Casimir bounds for a Heisenberg magnet on the infinite Lieb lattice

Site i has spin sᵢ and spin vector Sᵢ (ħ = 1), for which its name also stands. Letters name the sites of a cell, subscripts give the cell's coordinates, and H is the sum of h over all translations. Enclose the ground-state energy per cell, e₀, for
  (a) h = a₀₀·b₀₀ + a₀₀·c₀₀ + a₁₀·b₀₀ + a₀₁·c₀₀, with all spins 1
  (b) h = 2a₀₀·b₀₀ + 2a₀₀·c₀₀ + a₁₀·b₀₀ + a₀₁·c₀₀, with all spins 1/2
  (c) h = 3a₀₀·b₀₀ + 3a₀₀·c₀₀ + 2a₁₀·b₀₀ + 2a₀₁·c₀₀, with all spins 3/2

Bounds are rounded outwards (lower ones down, upper ones up). Percentages come from the rounded numbers as printed.

(a) Giving each term its own lowest eigenvalue, e₀ ≥ −8. Larger blocks can do better, and the addition of angular momenta solves some of them. Translates of a term count as the same term.

If the spins of two groups of sites add up to p ≥ q, the scalar product of their spin vectors is at least −q(p + 1). Allowing stars (a site with some of its neighbours), write h as the sum of the left sides in
  a₁₁·(c₁₀ + b₀₁ + b₁₁ + c₁₁) ≥ −1·5 = −5
So e₀ ≥ −5.

For an upper bound, take the state, repeated under the translations (x, y) with y even, with
  c₁₀ + b₀₁ + c₁₁ (spin 3) and a₁₁ coupled to spin 2 up, with scalar product −4 and ⟨c₁₀ᶻ⟩ = ⟨b₀₁ᶻ⟩ = ⟨c₁₁ᶻ⟩ = 8/9, ⟨a₁₁ᶻ⟩ = −2/3
  a₀₀ᶻ = −1, b₁₀ᶻ = 1
In a group of sites at its largest spin p, Sᵢ acts as sᵢ/p times the group's spin, and an inner bond gives sᵢsⱼ. The moments follow from a rule: if spins p and q are coupled to total spin S with Sᶻ = S, the first has the mean z component [S(S+1) + p(p+1) − q(q+1)]/(2S + 2). A bond between separate factors of the state gives ⟨Sᵢᶻ⟩⟨Sⱼᶻ⟩. Two cells give e₀ ≤ [−1 + (−1)·(8/9) − 1 − 4/3 + (−2/3)·(8/9) − 4/3 − 4/3 + (8/9)·(−1)]/2 = −113/27 ≤ −4.1851.

Hence −5 ≤ e₀ ≤ −4.1851, a gap of 19% of the trial energy's depth below the spectrum's mean (at 0).

(b) Term by term, e₀ ≥ −9/2.

Allowing stars, write h as the sum of the left sides in
  a₀₀·(b₀₀ + c₀₀) ≥ −(1/2)·2 = −1
  a₁₁·(c₁₀ + b₀₁ + b₁₁ + c₁₁) ≥ −(1/2)·3 = −3/2
The shared terms add up: 1 + 1 = 2 for a₀₀·b₀₀, a₀₀·c₀₀. So e₀ ≥ −5/2 = −2.5.

For an upper bound, take the state, repeated in every cell, with
  b₀₀ + c₀₀ (spin 1) and a₀₀ coupled to spin 1/2 up, with scalar product −1 and ⟨a₀₀ᶻ⟩ = −1/6, ⟨b₀₀ᶻ⟩ = ⟨c₀₀ᶻ⟩ = 1/3
This gives ⟨h⟩ = 2·(−1/2) + 2·(−1/2) + (1/3)·(−1/6) + (1/3)·(−1/6) = −19/9 ≤ −2.1111.

Hence −2.5 ≤ e₀ ≤ −2.1111, a gap of 18% of the trial energy's depth below the spectrum's mean (at 0).

(c) Term by term, e₀ ≥ −75/2.

Allowing stars, write h as the sum of the left sides in
  a₀₀·(b₀₀ + c₀₀) ≥ −(3/2)·4 = −6
  2a₁₁·(c₁₀ + b₀₁ + b₁₁ + c₁₁) ≥ −2·(3/2)·7 = −21
Here 1 + 2 = 3 for a₀₀·b₀₀, a₀₀·c₀₀. So e₀ ≥ −27.

For an upper bound, take the state, repeated under the translations (x, y) with x + y even, with
  c₂₁ + b₁₂ + b₂₂ + c₂₂ (spin 6) and a₂₂ coupled to spin 9/2 up, with scalar product −21/2 and ⟨c₂₁ᶻ⟩ = ⟨b₁₂ᶻ⟩ = ⟨b₂₂ᶻ⟩ = ⟨c₂₂ᶻ⟩ = 63/44, ⟨a₂₂ᶻ⟩ = −27/22
  a₁₀ᶻ = −3/2
Two cells give e₀ ≤ [3·(−21/8) + 3·(−21/8) + 2·(63/44)·(−3/2) + 2·(63/44)·(−3/2) + 3·(−3/2)·(63/44) + 3·(−3/2)·(63/44) + 2·(−21/8) + 2·(−21/8)]/2 = −525/22 ≤ −23.8636.

Hence −27 ≤ e₀ ≤ −23.8636, a gap of 13% of the trial energy's depth below the spectrum's mean (at 0).